A two-electron InSb quantum dot in a magnetic field

Two electrons move in a continuous plane with ħω₀ = 1 meV of parabolic confinement and a perpendicular field of 0.2 T. InSb is modelled by one band with m* = 0.014, dielectric constant 16.8 and |g*| = 51, taking 1 hartree = 27211.4 meV and μ_B = 0.057884 meV/T as exact. Is the ground state a singlet or a triplet?

Bounds on ε, on energies and on the fields at which levels change order are rounded outwards (lower ones down, upper ones up). Percentages come from the printed bounds.

In meV, ½ħω_c = 0.057884 × 0.2/0.014 = 0.82691, ħω = √(1² + 0.82691²) = 1.2976, and the effective hartree is 27211.4 × 0.014/16.8² = 1.3498. So the relative motion is p² + r²/4 + λ/r with λ = √(1.3498/1.2976) = 1.0199. If λ/r raises its lowest level of angular momentum m by ε, the energy is 1.2976(2 + m + ε) − 0.82691m, less 51 × 0.057884 × 0.2 = 0.5904 for the triplets of odd m. Only m ≥ 0 can win.

In the free state, Bazley gives ε ≥ min(λ/⟨r⟩, 2), and first order ε ≤ λ⟨r⟩/(2m + 1). The tangent 1/r ≥ 3/2a − r²/2a³ leaves an oscillator.
m | ⟨r⟩ | Bazley | a | tangent | first order
0 | √(π/2) | 0.813 | 1.6 | 0.9562 + 1(√0.5020 − 1), so 0.664 | 1.279
1 | (3/2)√(π/2) | 0.542 | 2.1 | 0.7285 + 2(√0.7797 − 1), so 0.494 | 0.640
2 | (15/8)√(π/2) | 0.434 | 2.5 | 0.6119 + 3(√0.8695 − 1), so 0.409 | 0.480

Now let f be that state times n powers of r. Rayleigh–Ritz gives upper bounds, and the inner projection λ/r ≥ λ|g⟩⟨g|r|g⟩⁻¹⟨g|, on the functions g = (free Hamiltonian − energy)f, gives lower ones.
m | at λ = 0 | simple bounds | n = 8
0 | 2.595 | [3.650, 4.255] | [3.91389, 3.91390]
1 | 2.475 | [3.178, 3.306] | [3.26419, 3.26420]
2 | 3.537 | [4.099, 4.160] | [4.14417, 4.14418]
The tangent at a = 2.9 puts m = 3 above 3.879 even with the Zeeman term, and rises by about 0.42 for each further m. So the ground state is the m = 1 triplet, with the m = 0 singlet 0.64969 to 0.64971 meV higher. The simple bounds already decide among the listed m.

The first five m have these energies at other fields, where a higher m may lie lower.
B (T) | ħω | λ | m = 0 | m = 1 | m = 2 | m = 3 | m = 4
0 | √(1 + 0²) = 1.000 | 1.162 | [3.129, 3.130] | [3.687, 3.688] | [4.531, 4.532] | [5.447, 5.448] | [6.393, 6.394]
0.05 | √(1 + 0.2067²) = 1.021 | 1.150 | [3.185, 3.186] | [3.404, 3.405] | [4.208, 4.209] | [4.790, 4.791] | [5.697, 5.698]
0.1 | √(1 + 0.4135²) = 1.082 | 1.117 | [3.347, 3.348] | [3.254, 3.255] | [4.055, 4.056] | [4.341, 4.342] | [5.248, 5.249]
0.3 | √(1 + 1.2404²) = 1.5933 | 0.9204 | [4.674, 4.675] | [3.531, 3.532] | [4.567, 4.568] | [3.926, 3.927] | [5.096, 5.097]
0.4 | √(1 + 1.65383²) = 1.93265 | 0.8357 | [5.531, 5.532] | [3.934, 3.935] | [5.167, 5.168] | [4.146, 4.147] | [5.529, 5.530]
0.6 | √(1 + 2.481²) = 2.675 | 0.7104 | [7.358, 7.359] | [4.921, 4.922] | [6.615, 6.616] | [4.896, 4.897] | [6.772, 6.773]

These selected pairs of levels provably change order:
m | n | between (T) | width/upper end | time
0 and 1 | 2 | 0.08446 and 0.08472 | 0.31% | 0.24 s
0 and 1 | 3 | 0.08460 and 0.08462 | 0.024% | 0.23 s
1 and 3 | 8 | 0.57433 and 0.57434 | 0.0017% | 0.34 s